Exactly solvable pieces for the mixed-spin (1, 5/2) Heisenberg model on a bond-depleted triangular lattice, J = (1, 1, −1/2, 3/4)

Spins 1 (A sites) and 5/2 (B sites) sit on an infinite triangular lattice with 1/3 of its bonds removed. Its 2D cell has two sites (A, B), and A(1,0) is A shifted by (1,0) cells. Each cell's four bonds form four symmetry classes:
class 1, J₁ = 1: A–A(1,0) (making chains)
class 2, J₂ = 1: A–B (making dimers)
class 3, J₃ = −1/2: A–B(−1,0) (making dimers)
class 4, J₄ = 3/4: A–B(0,1) (making dimers)
H = Σ J Sᵢ·Sⱼ counts each bond once, with ħ = 1. Bound the ground-state energy per site, e.

Decimal bounds are rounded outwards (lower ones down, upper ones up). Gaps and percentages come from the printed numbers.

Let cₖ be the mean of ⟨S·S⟩ over class k. The classes have 1/2, 1/2, 1/2 and 1/2 bonds per site, so e = (1/2)c₁ + (1/2)c₂ − (1/4)c₃ + (3/8)c₄. An operator inequality on a small piece, averaged over its symmetry copies, constrains c₁, c₂, c₃ and c₄ in any state. Minimizing e under such constraints gives a lower bound. A piece's sites are numbered as listed, and a sum of spins shares its letter with its quantum number.

Single bonds allow −2 ≤ c₁ ≤ 1 for spins 1 and 1 and −7/2 ≤ c₂, c₃, c₄ ≤ 5/2 for spins 1 and 5/2, so e ≥ −75/16, with the optimum c = (−2, −7/2, 5/2, −7/2).

Stars.
(a) On the two-arm star {A, B, B(0,1)}, K = S₂+S₃ and T = S₁+K give S₁·K = (1/2)T(T+1) − (1/2)K(K+1) − 1, with minimum −6 at (K, T) = (5, 4) (next −5 at (4, 3), then −4 at (3, 2)). Its bonds 1–2 (class 2) and 1–3 (class 4) give c₂ + c₄ ≥ −6, which the last optimum's −7 violates.
(b) On the three-arm star {A, A(1,0), A(−1,0), B}, K = S₂+S₃+S₄ and T = S₁+K give S₁·K = (1/2)T(T+1) − (1/2)K(K+1) − 1, with minimum −11/2 at (K, T) = (9/2, 7/2) (next −9/2 at (7/2, 5/2), then −7/2 at (5/2, 3/2)). Its bonds 1–2, 1–3 (class 1) and 1–4 (class 2) give 2c₁ + c₂ ≥ −11/2, which the last optimum's −15/2 violates.
(c) On the three-arm star {A, A(1,0), B, B(0,1)}, K = S₂+S₃+S₄ and T = S₁+K give S₁·K = (1/2)T(T+1) − (1/2)K(K+1) − 1, with minimum −7 at (K, T) = (6, 5) (next −6 at (5, 4), then −5 at (4, 3)). Its bonds 1–2 (class 1), 1–3 (class 2) and 1–4 (class 4) give c₁ + c₂ + c₄ ≥ −7, which the last optimum's −9 violates.
By c₃ ≤ 5/2, (a), (b) and (c), e = (1/4)(−c₃) + (1/8)(c₂ + c₄) + (1/8)(2c₁ + c₂) + (1/4)(c₁ + c₂ + c₄) ≥ −5/8 − 3/4 − 11/16 − 7/4 = −61/16, now at c = (−1, −7/2, 5/2, −5/2).

Simplices gain nothing, as c = (−1, −7/2, 5/2, −5/2) still satisfies the one inequality kept for these pieces: c₁ + c₂ + c₃ ≥ −6, from equal weights on the triangle {A, A(1,0), B}.

Pieces with weighted inner bonds gain nothing, as c = (−1, −7/2, 5/2, −5/2) still satisfies all 80 inequalities kept for these pieces, which aren't listed here.

Trial states give upper bounds.
Put B down and A up, reversing with each step along the first axis. Then 1 of 1, 1 of 1, 0 of 1 and 1 of 1 bonds are antiparallel, so c = (−1, −5/2, 5/2, −5/2) and e ≤ −53/16 = −3.3125.
On each antiparallel bond, with i up and j down, now apply exp(−2iθ SˣᵢSʸⱼ), and write s = sin θ, u = cos θ. These gates commute, and a partner of spin S shortens a site's mean spin by u^(2S). Summing 2S over a site's partners gives m = 14 (A) and 4 (B). With g = uᵐ⁻¹, a gated bond's ⟨S·S⟩ is multiplied by gᵢgⱼ + s(gᵢ + gⱼ), and any other's by u^(2S) for each partner that its ends don't share:
  c₁ = −u²⁶ − 2su¹³
  c₂ = −(5/2)u¹⁶ − (5/2)su³ − (5/2)su¹³
  c₃ = (5/2)u¹⁴
  c₄ = −(5/2)u¹⁶ − (5/2)su³ − (5/2)su¹³
At s = 0.09, c ≈ (−1.0704, −2.7782, 2.3616, −2.7782) and e ≤ −3.5565.

Each row keeps the pieces above it, except in the last column. Gaps run from the exact fractions above to the −3.5565 of the gated state, relative to its magnitude.
pieces added | inequalities kept for these pieces (the strongest for each left side) | e ≥ | gap | e ≥ from these and single bonds
single bonds | 8 | −4.6875 | 32% | −4.6875
stars | 19 | −3.8125 | 7.2% | −3.8125
simplices | 1 | −3.8125 | 7.2% | −4.6875
pieces with weighted inner bonds | 80 | −3.8125 | 7.2% | −3.8125
The last column also rests on:
  7c₁ + 7c₂ + 2c₃ ≥ −53/2, from weights 7 (1–2, 1–3) and 2 (2–3) on the triangle {A, A(1,0), B}
  7c₁ + 7c₂ + 2c₃ + 7c₄ ≥ −44, from weights 7 (1–2, 1–3, 1–4) and 2 (3–4) on the tailed triangle {A, B(0,1), A(1,0), B}
  for pieces with weighted inner bonds, e = (11/28)(−c₃) + (1/56)(7c₁ + 7c₂ + 2c₃) + (3/56)(7c₁ + 7c₂ + 2c₃ + 7c₄) ≥ −55/56 − 53/112 − 33/14 = −61/16
Of the inequalities kept in all rows together, 94 aren't printed above, as no bound in the table needs them.

So −3.8125 ≤ e ≤ −3.5565. The gated state leaves slack 0.1384 in c₃ ≤ 5/2, 0.4436 in (a), 0.5810 in (b) and 0.3732 in (c). Multiplied by 1/4, 1/8, 1/8 and 1/4, that is 14%, 22%, 28% and 36% of the gap of 0.2560. With e ≤ −3.5565, single bonds and the lettered inequalities force c₁ ≤ −0.488; c₂ ≤ −1.238; c₃ ≥ 1.476; c₄ ≤ −1.817.

Varying J₂ alone also uses:
  2c₁ + c₄ ≥ −11/2, from equal weights on the three-arm star {A, A(1,0), A(−1,0), B(0,1)}
  2c₁ + c₂ + c₄ ≥ −8, from equal weights on the four-arm star {A, A(1,0), A(−1,0), B, B(0,1)}
The bound is then a broken line:
J₂ | optimal c | e ≥
0 to 3/4 | (−1, −5/2, 5/2, −7/2) | −39/16 − (5/4)J₂
3/4 to 2 | (−1, −7/2, 5/2, −5/2) | −33/16 − (7/4)J₂